A two-dimensional donor in a disc with a harmonic potential and a Robin wall: Temple and Lehmann bounds

In effective atomic units, H = −½∇² − 1/r + ½r² acts in the 2D continuum region r < 1, with ∂ψ/∂r = −2ψ at r = 1. States go as e^(imφ). Enclose E, the lowest level with m = 0. Levels are counted within that sector.

Bounds, including intermediate ones, are rounded outwards (lower ones down, upper ones up). Gaps and percentages come from the printed numbers.

If E < ρ ≤ E₂, the second level, then (H − E)(H − ρ) ≥ 0. That gives Temple's E ≥ ⟨H⟩ − variance/(ρ − ⟨H⟩) whenever ⟨H⟩ < ρ. A polynomial with one node whose local energy Hψ/ψ is proved to exceed 5.47 shows that E₂ does too. Rounding down, take ρ = 5.4.

Put r = x and write the radial function as f(x). On 0 < x < 1,
  Hf = [−x f″ − f′ − (2 − x³)f]/(2x).
The measure is x dx, and f needs f′(1) = −2f(1). In two dimensions ⟨H²⟩ diverges without the cusp f′(0) = −2f(0), so that is imposed too. The first three basis functions are
  f₁ = 1 − 2x + x²,  Hf₁ = −x + ½x² − x³ + ½x⁴
  f₂ = 5x² − 4x³,  Hf₂ = −10 + 13x + 4x² + (5/2)x⁴ − 2x⁵
  f₃ = 6x³ − 5x⁴,  Hf₃ = −27x + 34x² + 5x³ + 3x⁵ − (5/2)x⁶
i, j | ⟨fᵢ, fⱼ⟩ | ⟨fᵢ, Hfⱼ⟩ | ⟨Hfᵢ, Hfⱼ⟩
1, 1 | 1/30 | −53/1680 | 1213/5040
1, 2 | 19/420 | −47/144 | −13177/15840
2, 2 | 19/42 | 5147/5040 | 39553/3960
1, 3 | 23/840 | −283/1008 | −55267/55440
2, 3 | 193/504 | 1697/1540 | 8255651/720720
3, 3 | 1/3 | 35071/27720 | 936913/60060

Alone, f₁ has ⟨H⟩ = −53/56 ≈ −0.946 and variance 6.325. Subtracting 6.325/6.346 ≈ 0.997 gives E ≥ −1.943.
The 2×2 secular equation 165528ε² − 626148ε − 1762199 = 0 has roots −1.8799 and 5.6628 (rounded up), so E ≤ −1.8799. Lehmann's vector, which maximizes the Temple bound, is near
  f = 11f₁ + f₂ = 11 − 22x + 16x² − 4x³,
  Hf = −10 + 2x + (19/2)x² − 11x³ + 8x⁴ − 2x⁵,
with ⟨H⟩ = −25141/13812 ≈ −1.82023 and variance 0.4833. Subtracting 0.4833/7.220 ≈ 0.06694 gives E ≥ −1.8872.
The 3×3 secular equation ε³ − 26.82395ε² + 73.11713ε + 239.8155 ≈ 0 has roots −1.8848, 5.4765 and 23.233 (rounded up), so E ≤ −1.8848. Lehmann's vector is near
  f = 24f₁ + 4f₂ − f₃ = 24 − 48x + 44x² − 22x³ + 5x⁴,
  Hf = −40 + 55x − 6x² − 29x³ + 22x⁴ − 11x⁵ + (5/2)x⁶,
with ⟨H⟩ = −147603/78320 ≈ −1.8846144 and variance 0.004591. Subtracting 0.004591/7.285 ≈ 0.0006302 gives E ≥ −1.885245.

More polynomials close the gap, which is given relative to Δ = E₂ − E ≈ 7.36:
functions | Ritz upper | Temple with Ritz's vector | Lehmann lower | gap/Δ | seconds
1 | −0.94 | −1.95 | −1.95 | 0.14 | 0.002
2 | −1.8799 | −1.8973 | −1.8867 | 9.2e-4 | 0.003
3 | −1.88489 | −1.88526 | −1.88523 | 4.6e-5 | 0.005
4 | −1.8849398 | −1.8849475 | −1.8849468 | 9.5e-7 | 0.005
6 | −1.8849403535 | −1.8849403552 | −1.8849403550 | 2.0e-10 | 0.007

At ρ = 5.4, raising the lower bound from −1.88523 to −1.8849403550 closes 85% of the 3-function gap.

The sector's lowest level of H + gr² is concave in g, with slope ⟨r²⟩. Local-energy bounds put it above −1.86237 at g = 0.1, above −1.90766 at g = −0.1 and below −1.88494 at g = 0. The two chords give 0.2257 ≤ ⟨r²⟩ ≤ 0.2272.